Moment hierarchy for a compass-type model on a six-coordinated tetragonal net, K = (1, 0.3)

Spins 1/2 with Pauli matrices σ = (X, Y, Z) sit on an infinite six-coordinated tetragonal net. Its 3D cell has four sites (A1 to A4), and A4(0,0,1) is A4 shifted by (0,0,1) cells. Each cell's twelve bonds form two symmetry classes:
class 1, K₁ = 1: x-bonds A1–A2, A1–A3, A2–A4(0,0,1), A3–A4(0,0,−1); y-bonds A1–A2(0,0,−1), A1–A3(0,0,1), A2–A4, A3–A4 (making one-dimensional strands)
class 2, K₂ = 0.3: z-bonds A1–A2(0,1,0), A1–A3(1,0,0), A2–A4(1,0,0), A3–A4(0,1,0) (making squares)
H = Σ K σᵞᵢσᵞⱼ counts each bond once. Here γ is the bond's own axis. Bound the ground-state energy per site, e.

Bounds and proved ranges are rounded outwards (lower ends down, upper ends up). Gaps and percentages come from the printed numbers.

Let k₁, k₂ be the means of ⟨σᵞσᵞ⟩ over each class. Then e = 2k₁ + 0.3 k₂. A symmetry that permutes the bonds' axes permutes X, Y and Z with them, by a rotation that includes time reversal if the permutation is odd. Squares give a first bound. Products are symmetrized, so that anticommuting strings cancel, and a string outside H is bounded by ±1.
Call A1 site 0 and A2, A3, A2(0,0,−1), A3(0,0,1), A2(0,1,0), A3(1,0,0) sites 1 to 6, with T₁ = X₀X₁+X₀X₂+Y₀Y₃+Y₀Y₄ and T₂ = Z₀Z₅+Z₀Z₆. For V = 2.9 + T₁ + 0.3 T₂,
  0 ≤ V² = 8.41 + 5.8 T₁ + 1.74 T₂ + T₁² + 0.6 T₁T₂ + 0.09 T₂².
On average T₁ = 4k₁, T₂ = 2k₂, T₁² ≤ 8, T₁T₂ = 0 and T₂² ≤ 4, so 23.2 k₁ + 3.48 k₂ ≥ −16.77.
Multiplying by 5/58 gives e ≥ −1.4457.

Any state bounds e from above. These repeat a unit along the given cell vectors, perhaps with commuting or disjoint gates on top, so that interval arithmetic can evaluate them on the infinite lattice.
optimized unit | repeated by | e ≤
four unentangled spins | (1,0,0) (0,1,0) (0,0,1) | −1 + 10⁻⁶
four spins with 12 commuting gates exp(−iθSᶻSᶻ), one a bond, in local axes | (1,0,0) (0,1,0) (0,0,1) | −1.1310
one 16-site cluster | (1,1,−1) (1,−1,−1) (0,1,2) | −1.1190
one 16-site cluster joined by one 4-site gate | (1,1,−1) (1,−1,−1) (0,1,2) | −1.1348

The matrix ⟨P†Q⟩ over any list of operators is positive semidefinite in every state. A ground state averaged over symmetries keeps its energy, so entries can be equated under translations and 16 point operations, and many vanish or coincide by spin symmetries and time reversal. Optimizing over the remaining entries, or moments, is a semidefinite program, whose dual certificate is verified in interval arithmetic. The list is centred on A1, with 1 included, and reach is the sum of an operator's sites' distances from the centre, in bonds. For example, with A1, A2, A2(0,0,−1), A2(0,1,0) as sites 0 to 3, the matrix's real part includes
P \ Q | X₀ | X₁ | iY₀Z₃ | iZ₀Y₂
X₀ | 1 | k₁ | −k₂ | k₁
X₁ | k₁ | 1 | 0 | 0
iY₀Z₃ | −k₂ | 0 | 1 | 0
iZ₀Y₂ | k₁ | 0 | 0 | 1

rung | operators added (how many) | moments | e ≥ | relative gap to −1.1348 | uncertified k₁, k₂ | seconds
1 | X, Y, Z to reach 1 (21); H's own bond strings to reach 1 (6) | 5 | −1.4457 | 27% | −0.69, −0.21 | <0.1
2 | X, Y, Z to reach 4 (387); H's own bond strings to reach 5 (114) | 362 | −1.4457 | 27% | −0.69, −0.21 | 0.3
3 | other Pauli strings on bonds to reach 3 (288) | 488 | −1.2404 | 9.3% | −0.60, −0.11 | 0.5
4 | products of spins two steps apart to reach 2 (297) | 905 | −1.2227 | 7.7% | −0.60, −0.10 | 1
5 | three-spin products to reach 2 (405) | 1321 | −1.2151 | 7.1% | −0.59, −0.11 | 2
6 | other Pauli strings on bonds to reach 5 (912); three-spin products to reach 4 (1620) | 4006 | −1.2008 | 5.8% | −0.58, −0.12 | 19
Three-spin products live on connected triples.

Starting from rung 5's −1.2151, each group of operators is either dropped or extended by one shell, and the extensions' gains were used to choose rung 6:
operators | e ≥ if dropped | next reach (how many) | moments | e ≥ if extended
X, Y, Z | −1.2263 | 5 (693) | 1854 | −1.2130
H's own bond strings | −1.2174 | 7 (264) | 1976 | −1.2140
other Pauli strings on bonds | −1.2263 | 5 (912) | 1961 | −1.2116
products of spins two steps apart | −1.2270 | 4 (1539) | 2916 | −1.2097
three-spin products | −1.2227 | 3 (1215) | 1653 | −1.2084
Dropping products of spins two steps apart costs most, 0.0119 or 15% of that rung's gap. Of the extensions that were run, that of three-spin products gains most, 0.0067 or 8.3% of that rung's gap.

Rung 6 raises the −1.4457 worked out above to −1.2008, with a separate certificate that isn't printed. So −1.2008 ≤ e ≤ −1.1348, which is 0.1348 to 0.2008 below the unentangled state's −1. Diagonalizing 16 sites with periods (1,1,0) (1,−1,−1) (0,0,2) gives an uncertified −1.2351, which the lower bound rules out for the infinite lattice. Minimizing and maximizing a mean under rung 5 and e ≤ −1.1348 bounds it too.
symmetry-averaged mean | rung 6, uncertified | best trial state | proved range
k₁ | −0.583 | −0.567 | −0.600 to −0.511
k₂ | −0.115 | 0.000 | −0.373 to 0.133

At other values of K₂, rung 5 and a state with commuting gates, its repeating unit and angles chosen afresh for each row, give these bounds, beside the rung's uncertified means:
K₂ | e ≥ | e ≤ | relative gap | k₁ | k₂
−0.3 | −1.2151 | −1.1310 | 7.4% | −0.59 | 0.11
−0.1 | −1.2006 | −1.1222 | 7.0% | −0.60 | 0.04
0.1 | −1.2006 | −1.1222 | 7.0% | −0.60 | −0.04
0.5 | −1.2443 | −1.1485 | 8.3% | −0.58 | −0.19
0.7 | −1.2907 | −1.1745 | 9.9% | −0.55 | −0.28
1.1 | −1.4586 | −1.3109 | 11% | −0.41 | −0.58